A contact force in a linear-plus-quadratic potential

(a) A particle on the line has H = −d²/dx² + (1/2)δ(x) + V with V = 2x² − |x| (ħ²/2m = 1). Enclose its lowest energy E₀.
(b) As in (a), with H = −d²/dx² + 2δ(x) + V.
(c) As in (a), with H = −d²/dx² + 3δ(x) + V.

Bounds are rounded outwards (lower ones down, upper ones up). Gaps and percentages come from the rounded numbers as printed.

(a) The ground state is even, so work on x > 0. The energy is ∫(ψ′² + Vψ²) + (1/4)ψ(0)². Completing the square with any W gives ∫((ψ′ + Wψ)² + Uψ²), with U = V + W′ − W², plus a boundary term. The boundary term is (W(0) + 1/4)ψ(0)², so W(0) = −1/4 gives E₀ ≥ inf U.

With W = ax − 1/4, inf U is largest near a = 1.33. For W = 4x/3 − 1/4, U = 2x² − x + 4/3 − (16x²/9 − 2x/3 + 1/16), and
  U − 55/48 = 2x²/9 − x/3 + 1/8 = (2/9)(x − 3/4)² ≥ 0
so E₀ ≥ 55/48 > 1.145.

Upper bound. In this form of the energy a trial state needs no condition at 0. Take ψ = (1 + 3x)φ with φ = e^(−2x), so that ψ′/φ = 1 − 6x. Averaging over the normalized φ², ⟨xⁿ⁺¹⟩/⟨xⁿ⟩ = (n + 1)/4, so ⟨x⟩ = 1/4, ⟨x²⟩ = 1/8, ⟨x³⟩ = 3/32 and ⟨x⁴⟩ = 3/32. Then
  norm = ⟨9x² + 6x + 1⟩ = 9/8 + 3/2 + 1 = 29/8
  kinetic = ⟨36x² − 12x + 1⟩ = 9/2 − 3 + 1 = 5/2
  potential = ⟨18x⁴ + 3x³ − 4x² − x⟩ = 27/16 + 9/32 − 1/2 − 1/4 = 39/32
Also ψ(0)²/∫φ² = 4, so E₀ ≤ (5/2 + 39/32 + 1)/(29/8) = 151/116 < 1.302.

So 1.145 ≤ E₀ ≤ 1.302, a gap of 12% of the zero-point energy (1.31). Numerically (uncertified) E₀ ≈ 1.1896. On the same scale the lower bound misses it by 3.4%, and the upper by 8.6%.

(b) The energy is ∫(ψ′² + Vψ²) + ψ(0)². The boundary term is (W(0) + 1)ψ(0)², so W(0) = −1 gives E₀ ≥ inf U.

With W = ax − 1, inf U is largest near a = 1.41. For W = 4x/3 − 1, U = 2x² − x + 4/3 − (16x²/9 − 8x/3 + 1), and
  U − 1/3 = 2x²/9 + 5x/3 ≥ 0
so E₀ ≥ 1/3 > 0.333.

With W = ax/(x + 2) − 1, inf U is largest near a = 5.15. For W = 21x/(4(x + 2)) − 1, U = 2x² − x + 21/(2(x + 2)²) − (17x − 8)²/(16(x + 2)²), and
  (x + 2)²(U − 25/16) = 2x⁴ + 7x³ − 125x²/8 + 27x/4 + 1/4 = x(x − 5/6)²(2x + 31/3) + (5/24)(x − 46/45)² + 157/4860 ≥ 0
so E₀ ≥ 25/16 > 1.562.

Upper bound. Take ψ = (1 + 10x/3)φ with φ = e^(−5x/3), so that ψ′/φ = 5/3 − 50x/9. Averaging over the normalized φ², ⟨xⁿ⁺¹⟩/⟨xⁿ⟩ = 3(n + 1)/10, so ⟨x⟩ = 3/10, ⟨x²⟩ = 9/50, ⟨x³⟩ = 81/500 and ⟨x⁴⟩ = 243/1250. Then
  norm = ⟨100x²/9 + 20x/3 + 1⟩ = 2 + 2 + 1 = 5
  kinetic = ⟨2500x²/81 − 500x/27 + 25/9⟩ = 50/9 − 50/9 + 25/9 = 25/9
  potential = ⟨200x⁴/9 + 20x³/9 − 14x²/3 − x⟩ = 108/25 + 9/25 − 21/25 − 3/10 = 177/50
Also ψ(0)²/∫φ² = 10/3, so E₀ ≤ (25/9 + 177/50 + 10/3)/5 = 4343/2250 < 1.931.

Take ψ = (1 + 3x + 15x²/2)φ with φ = e^(−5x/2), so that ψ′/φ = −75x²/4 + 15x/2 + 1/2. Averaging over the normalized φ², ⟨xⁿ⁺¹⟩/⟨xⁿ⟩ = (n + 1)/5, so ⟨x⟩ = 1/5, ⟨x²⟩ = 2/25, ⟨x³⟩ = 6/125, ⟨x⁴⟩ = 24/625, ⟨x⁵⟩ = 24/625 and ⟨x⁶⟩ = 144/3125. Then
  norm = ⟨225x⁴/4 + 45x³ + 24x² + 6x + 1⟩ = 54/25 + 54/25 + 48/25 + 6/5 + 1 = 211/25
  kinetic = ⟨5625x⁴/16 − 1125x³/4 + 75x²/2 + 15x/2 + 1/4⟩ = 27/2 − 27/2 + 3 + 3/2 + 1/4 = 19/4
  potential = ⟨225x⁶/2 + 135x⁵/4 + 3x⁴ − 12x³ − 4x² − x⟩ = 648/125 + 162/125 + 72/625 − 72/125 − 8/25 − 1/5 = 3437/625
Also ψ(0)²/∫φ² = 5, so E₀ ≤ (19/4 + 3437/625 + 5)/(211/25) = 38123/21100 < 1.807.

So 1.562 ≤ E₀ ≤ 1.807, a gap of 13% of the zero-point energy (1.90). Numerically (uncertified) E₀ ≈ 1.7713. On the same scale the lower bounds 0.333 and 1.562 miss it by 76% and 11%, and the upper bounds 1.931 and 1.807 by 8.4% and 1.9%.

(c) The energy is ∫(ψ′² + Vψ²) + (3/2)ψ(0)². The boundary term is (W(0) + 3/2)ψ(0)², so W(0) = −3/2 gives E₀ ≥ inf U.

With W = ax − 3/2, inf U is largest near a = 1.41. For W = x − 3/2, U = 2x² − x + 1 − (x² − 3x + 9/4), and
  U + 5/4 = x² + 2x ≥ 0
so E₀ ≥ −5/4 = −1.25.

With W = ax/(x + 2) − 3/2, inf U is largest near a = 7.37. For W = 22x/(3(x + 2)) − 3/2, U = 2x² − x + 44/(3(x + 2)²) − (35x − 18)²/(36(x + 2)²), and
  (x + 2)²(U − 11/8) = 2x⁴ + 7x³ − 2261x²/72 + 51x/2 + 1/6 = x(x − 17/12)²(2x + 38/3) + 17x²/36 + 17x/216 + 1/6 ≥ 0
so E₀ ≥ 11/8 = 1.375.

Upper bound. Take ψ = (1 + 7x/2)φ with φ = e^(−3x/2), so that ψ′/φ = 2 − 21x/4. Averaging over the normalized φ², ⟨xⁿ⁺¹⟩/⟨xⁿ⟩ = (n + 1)/3, so ⟨x⟩ = 1/3, ⟨x²⟩ = 2/9, ⟨x³⟩ = 2/9 and ⟨x⁴⟩ = 8/27. Then
  norm = ⟨49x²/4 + 7x + 1⟩ = 49/18 + 7/3 + 1 = 109/18
  kinetic = ⟨441x²/16 − 21x + 4⟩ = 49/8 − 7 + 4 = 25/8
  potential = ⟨49x⁴/2 + 7x³/4 − 5x² − x⟩ = 196/27 + 7/18 − 10/9 − 1/3 = 335/54
Also ψ(0)²/∫φ² = 3, so E₀ ≤ (25/8 + 335/54 + 9/2)/(109/18) = 2987/1308 < 2.284.

Take ψ = (1 + 7x/2 + 9x²)φ with φ = e^(−5x/2), so that ψ′/φ = −45x²/2 + 37x/4 + 1. Averaging over the normalized φ², ⟨xⁿ⁺¹⟩/⟨xⁿ⟩ = (n + 1)/5, so ⟨x⟩ = 1/5, ⟨x²⟩ = 2/25, ⟨x³⟩ = 6/125, ⟨x⁴⟩ = 24/625, ⟨x⁵⟩ = 24/625 and ⟨x⁶⟩ = 144/3125. Then
  norm = ⟨81x⁴ + 63x³ + 121x²/4 + 7x + 1⟩ = 1944/625 + 378/125 + 121/50 + 7/5 + 1 = 13693/1250
  kinetic = ⟨2025x⁴/4 − 1665x³/4 + 649x²/16 + 37x/2 + 1⟩ = 486/25 − 999/50 + 649/200 + 37/10 + 1 = 1481/200
  potential = ⟨162x⁶ + 45x⁵ − 5x⁴/2 − 65x³/4 − 5x² − x⟩ = 23328/3125 + 216/125 − 12/125 − 39/50 − 2/5 − 1/5 = 48231/6250
Also ψ(0)²/∫φ² = 5, so E₀ ≤ (1481/200 + 48231/6250 + 15/2)/(13693/1250) < 2.066.

So 1.375 ≤ E₀ ≤ 2.066, a gap of 32% of the zero-point energy (2.15). Numerically (uncertified) E₀ ≈ 2.0253. On the same scale the lower bounds −1.250 and 1.375 miss it by 152% and 30%, and the upper bounds 2.284 and 2.066 by 12% and 1.9%.